Particular solutions in a convex quadrilateral

The vertices are A(0, 0), B(3, 0), C(4, 3) and D(0, 3), anticlockwise. Enclose the lowest eigenvalues of the continuum −∇² with hard walls.

Bounds are rounded outwards (lower ones down, upper ones up), and the relative error ε is rounded up.

In polar coordinates about a corner, with θ = 0 on the next side and continuous across the polygon, write [ν] = J_ν(1.39r) sin νθ. If ν is a multiple of 180°/angle, this vanishes on both adjacent sides. The sum u of the terms below solves −∇²u = 1.39²u exactly, and is fitted to be small on the walls. Every fit starts from an accurate finite-element estimate of the level.

corner | angle | terms | r, θ at (1.8, 1.6) | value there
A | 90° | 0.68[2] + 0.85[4] − 1.54[6] + 1.94[8] | 2.408, 41.6° | 0.385
B | 108.43° | 1.84[1.660] − 0.28[3.320] − 1.91[4.980] + 0.22[6.640] | 2.000, 55.3° | 1.000
C | 71.57° | 0.47[2.515] + 0.64[5.030] − 0.92[7.546] | 2.608, 32.5° | 0.232
D | 90° | −1.17[2] + 0.78[4] + 1.11[6] | 2.280, 52.1° | −0.620

side | u at its midpoint, corner by corner | proved bound on its size along the side
AB | −0.16005 + 0.15918 = −0.00087 | 0.0015
BC | 0.1445 − 0.1487 = −0.0042 | 0.0046
CD | −0.0968 + 0.0948 = −0.0020 | 0.0051
DA | −0.1750 + 0.1727 = −0.0023 | 0.0037

On the disc of radius 1.4 about (1.8, 1.6), the angular mean of u is 0.997 J₀(1.39r), whose square integrates to 0.997²π×1.4²(J₀² + J₁²), with J₀ = 0.255 and J₁ = 0.580 at the rim. So ‖u‖ ≥ 1.56. Then ε = (wall maximum)√area/‖u‖ ≤ 0.0051√10.5/1.56 ≤ 0.011, and Moler–Payne puts a level between 1.39²/(1 ± ε), in [1.911, 1.954]. It is λ₁, since finite elements prove λ₂ ≥ 4.29. Longer sums, with the wavenumber refitted, give:

terms | relative error ε | lower | upper | time
16 | 0.0054 | 1.915 | 1.937 | 70 ms
24 | 6.9×10⁻⁶ | 1.926145 | 1.926173 | 90 ms
32 | 1.8×10⁻⁷ | 1.92615878 | 1.92615948 | 0.2 s

With one corner left out and all 32 terms placed at the others, ε is 0.0027 without B (ν = 1.660), 0.00012 without D (ν = 2), 0.00011 without C (ν = 2.515) and 9.1×10⁻⁵ without A (ν = 2).

Higher levels are enclosed in the same way, and numbered by finite-element bounds on their neighbours.

level | the one before ≤ | the next ≥ | ε, 32 terms | enclosure
2 | 1.93 | 5.21 | 2.3×10⁻⁷ | 4.3395364 to 4.3395385
3 | 4.34 | 7.37 | 4.2×10⁻⁶ | 5.262000 to 5.262045
4 | 5.27 | 8.47 | 1.2×10⁻⁵ | 7.48870 to 7.48889